Zero-range trimers of one atom each of ¹⁷⁴Yb, ⁵³Cr and ⁴¹K

One atom each of ¹⁷⁴Yb, ⁵³Cr and ⁴¹K are at rest in the continuum, with orbital angular momentum L = 0. Units are such that ħ²/2m = 41/174, 41/53 and 1. The ¹⁷⁴Yb–⁴¹K and ⁵³Cr–⁴¹K pairs alone have zero-range s-wave forces, which act only while the third particle's wave number q is below Λ = 1. The scattering length is a₁ = −30, −200, −3000, ∞, 5000, 300 or 20 for the first, with a₂ = ∞. Enclose the trimers' energies E = −B.

Bounds and ranges are rounded outwards (lower ends down, upper ends up), with λ and each entry of Schur's maximum rounded up. Percentage excesses and successive ratios come from the printed bounds.

Counting levels. Below the dimer threshold, the number of levels under −B equals the number of eigenvalues above 1 of the Skorniakov–Ter-Martirosian kernel K(q, q′) on 0 < q < Λ (Birman–Schwinger). With k = ħ²/2m, a pair ij and its spectator l have kinetic energy κp² + νq², where κ = kᵢ + kⱼ and ν = kₗ + kᵢkⱼ/κ, and d(q) is the pair's inverse scattering amplitude. Passing a particle k from a pair κ to a pair κ′ contributes w/(π sin φ) times the Legendre function Q₀(z) = artanh(1/z), where sin φ = k/√(κκ′) and w counts the exchanges:
¹⁷⁴Yb–⁴¹K has κ = 215/174 and ν ≈ 0.9643, so d₁(q) = √(0.7804q² + 0.8093B) − 1/a₁;
⁵³Cr–⁴¹K has κ = 94/53 and ν ≈ 0.6718, so d₂(q) = √(0.3788q² + (53/94)B) − 1/a₂;
w = 1 and sin φ ≈ 0.6755 give K₁₂ ≈ 0.4712 Q₀[((94/53)q² + (215/174)q′² + B)/(2qq′)]/√(d₁(q) d₂(q′)).
K is symmetric, and its other blocks vanish. These decimals are rounded, and everything is calculated from the unrounded κ, ν and sin φ.

Scale invariance. At B = 1/a = 0 and without the cut-off, each block multiplies q^(is − 1/2) by 2w sinh(φs)/[s sin 2φ cosh(πs/2)], with q measured in units of √κ. At s = 0 these form the matrix [0, 1.488998; 1.488998, 0], whose top eigenvalue is at most λ = 1.489. It falls to 1 at s₀ ∈ [0.63773, 0.63774], so when every a is infinite there is an Efimov tower, with energy ratios tending to exp(2π/s₀) ≈ 1.900×10⁴. Since Q₀ is positive and falls as B grows, Schur's test rules out levels below −B if d(q) ≥ λq√(ν/κ) for all q < Λ. Take a₁ = ∞. The worst q is Λ, so B ≤ max of κ(λΛ√(ν/κ) + 1/a)² − νΛ², that is of 1.18 and 0.818.

Sharper tests. A trace of K² or K⁴ below 1 also excludes levels. For two-sided bounds, K is interpolated at n Gauss points on each of about 9 panels (more at shallower depths). Analyticity bounds the error in the Hilbert–Schmidt norm by a δ ∝ 3⁻ⁿ, and no eigenvalue moves by more. For the lowest level:
test | B ≥ | B ≤ | its excess over the best lower bound | time
Schur's test | – | 1.18 | 1.1×10⁵% | <0.01 s
tr K² < 1 | – | 0.0241 | 2205% | 0.07 s
tr K⁴ < 1 | – | 0.00662 | 533% | 0.07 s
n = 7, δ ≈ 0.23 | – | 0.0221 | 2014% | 0.1 s
n = 10, δ ≈ 0.0086 | 0.00089 | 0.0013 | 24% | 0.1 s
n = 14, δ ≈ 0.00011 | 0.001043 | 0.001048 | 0.23% | 0.2 s
n = 19, δ ≈ 4.4×10⁻⁷ | 0.00104559 | 0.00104562 | 0.0029% | 0.3 s
At that level K's largest eigenvalues in size are about 1.000, −1.000, 0.429, −0.429 and −0.172; all but the 1 are slack in the traces. As the depth below threshold shrinks, the three highest eigenvalues rise (uncertified; the trace runs over all, unrounded):
depth | first | second | third | tr K²
0.1 | 0.4730 | 0.0734 | 0.0128 | 0.4586
0.01 | 0.7933 | 0.2394 | 0.0720 | 1.385
0.001 | 1.003 | 0.4328 | 0.1745 | 2.461
0.0001 | 1.137 | 0.6103 | 0.2974 | 3.563
1×10⁻⁵ | 1.224 | 0.7596 | 0.4236 | 4.667
1×10⁻⁷ | 1.326 | 0.9781 | 0.6522 | 6.878
1×10⁻⁹ | 1.379 | 1.119 | 0.8330 | 9.088

The spectrum, with n = 19 (14 for the last column) and up to five levels. Depths are measured from the threshold.
a₁ | threshold B | depths of the levels | any other is shallower than
−30 | 0 | none found | 1×10⁻⁹
−200 | 0 | [0.0007683, 0.0007684] | 1×10⁻⁹
−3000 | 0 | [0.001025, 0.001026] | 1×10⁻⁹
∞ | 0 | [0.0010455, 0.0010457]; [5.4981×10⁻⁸, 5.4988×10⁻⁸] | 1×10⁻⁹
5000 | 4.943×10⁻⁸ | [0.001057, 0.001058]; [1.247×10⁻⁷, 1.248×10⁻⁷] | 1×10⁻⁹
300 | 1.373×10⁻⁵ | [0.001238, 0.001239] | 1×10⁻⁹
20 | 0.003089 | [0.002892, 0.002893] | 3×10⁻⁷
At a = ∞ successive ratios lie in [19013, 19020], against the limit of about 1.900×10⁴.